Certified bond orders and charges of a nine-site piece of the triangular lattice in the attractive Hubbard model

The sites, with one orbital each, lie on a triangular grid:

   1   2   3   4
 5       6       7
   8   9

The 10 nearest-neighbour bonds are 1–2–3–4, 8–9, 1–5, 2–6, 3–6, 4–7, 5–8 and 6–9. The Hamiltonian is H = −t Σ hᵢⱼ + U Σ nᵢ↑nᵢ↓, where hᵢⱼ = Σσ (c†ᵢσ cⱼσ + h.c.) hops along a bond. Here t = 1 and U = −4, so energies are in units of t.

Consider the lowest state of this finite lattice model with eight electrons and total spin S = Sᶻ = 0, or the equal mixture if there are several. We bound its expectation values of 12 local operators X, such as h₄₇, n₄, n₃↑n₃↓ and S₄·S₇. A bond's order is ⟨hᵢⱼ⟩/2.

Bounds are rounded outwards (lower ones down, upper ones up, after a tiny safety margin that can shift even round values). Ratios and percentages come from the printed numbers.

The one-electron levels are −2.517, −1.552, −1 (twice), 0.287, 1 (twice), 1.782 and 2, so eight free electrons close a shell below a gap of 1.287. A Lanczos vector of spin 0 over 15,876 determinants shows that the lowest singlet has ⟨H⟩ ≤ −21.7929, against −20.5183 for the best determinant found, a correlation energy of 1.2746. So that singlet's ⟨X⟩ lies between the least and greatest values over all moments that obey its ceiling on ⟨H⟩, make ⟨A†B⟩ a positive semidefinite matrix, and have ⟨A†Z⟩ = 0 for Z = Σnᵢ − 8 and the total Sᶻ and S⁺. They are also invariant under spin rotations and the symmetry (1↔9, 2↔6, 5↔8). A and B run over 1, cᵢσ, nᵢ, nᵢ↑nᵢ↓, cᵢ↑cᵢ↓ and the spins Sᵢ and the families below, together with adjoints, spin-rotated images and i ↔ j.

level | added | moments | ⟨H⟩ ≥ | room under the ceiling | room/correlation energy | seconds for all X
1 | nᵢ↓cᵢ↑ on the 9 sites | 216 | −22.4438 | 0.6509 | 51% | 1.3
2 | c†ⱼ↓cᵢ↑cᵢ↓ on the 10 bonds | 441 | −22.3442 | 0.5513 | 43% | 4.5
3 | nᵢcⱼ↑ on the 10 bonds; c†ᵢσ cⱼσ′ and cᵢσ cⱼσ′ on the 10 bonds; c†ₖ↓cᵢ↑cᵢ↓ on the 11 pairs i, k two bonds apart | 1524 | −21.9787 | 0.1858 | 15% | 56
4 | stationarity conditions, ⟨[H, A†B]⟩ = 0, true of any eigenstate, for A and B of the form cᵢ↑ or nᵢ↓cᵢ↑ | 1568 | −21.9763 | 0.1834 | 14% | 63

Each end of each interval on ⟨X⟩ has its own verified certificate.

X | free electrons | level 1 | level 2 | level 3 | level 4 | symmetry-averaged trial state
h₁₂ | 1.116 | [0.18, 1.56] | [0.25, 1.52] | [0.490, 1.297] | [0.566, 1.193] | 0.841
h₁₅ | 1.448 | [0.29, 1.71] | [0.38, 1.67] | [0.706, 1.513] | [0.782, 1.390] | 1.183
h₂₃ | 1.066 | [0.17, 1.35] | [0.24, 1.32] | [0.519, 1.207] | [0.635, 1.099] | 0.933
h₃₄ | 0.917 | [−0.18, 1.72] | [−0.11, 1.67] | [0.194, 1.340] | [0.330, 1.128] | 0.688
h₄₇ | 1.751 | [−0.05, 1.93] | [0.07, 1.91] | [0.596, 1.731] | [0.772, 1.413] | 1.301
h₄₇ − h₃₄ | 0.834 | [−1.44, 1.83] | [−1.30, 1.76] | [−0.574, 1.366] | [−0.280, 1.066] | 0.613
n₃ | 0.688 | [0.06, 1.69] | [0.08, 1.61] | [0.221, 1.161] | [0.323, 1.039] | 0.591
n₄ | 1.031 | [0.06, 1.96] | [0.10, 1.94] | [0.452, 1.761] | [0.612, 1.599] | 1.200
n₃↑n₃↓ | 0.118 | [−0.01, 0.78] | [−0.01, 0.73] | [0.025, 0.464] | [0.050, 0.399] | 0.172
n₄↑n₄↓ | 0.266 | [−0.01, 0.96] | [0.00, 0.94] | [0.138, 0.814] | [0.214, 0.709] | 0.502
S₃·S₄ | −0.079 | [−0.35, 0.35] | [−0.33, 0.33] | [−0.148, 0.039] | [−0.108, 0.022] | −0.039
S₄·S₇ | −0.287 | [−0.34, 0.34] | [−0.32, 0.32] | [−0.202, −0.010] | [−0.127, −0.043] | −0.097

Level 3 proves that the interaction raises ⟨S₄·S₇⟩. No level proves that ⟨h₄₇⟩ > ⟨h₃₄⟩ or that the interaction raises ⟨n₃↑n₃↓⟩, as in the trial state. Subtracting level 4's intervals of h₄₇ and h₃₄ would give [−0.356, 1.083], 1.07 times as wide as bounding the difference itself. Stationarity narrows the intervals by 21% for n₃↑n₃↓ up to 56% for S₄·S₇.

A worse trial state raises the ceiling. At level 3 the interval for h₃₄ then grows like this:

ceiling raised by | room | interval | width/√room
0 | 0.1858 | [0.194, 1.340] | 2.7
0.2 | 0.3858 | [−0.036, 1.556] | 2.6
0.6 | 0.7858 | [−0.344, 1.794] | 2.4
3 | 3.1858 | [−1.454, 2.001] | 1.9

From the first row to the third, the width goes as the room to the power 0.43.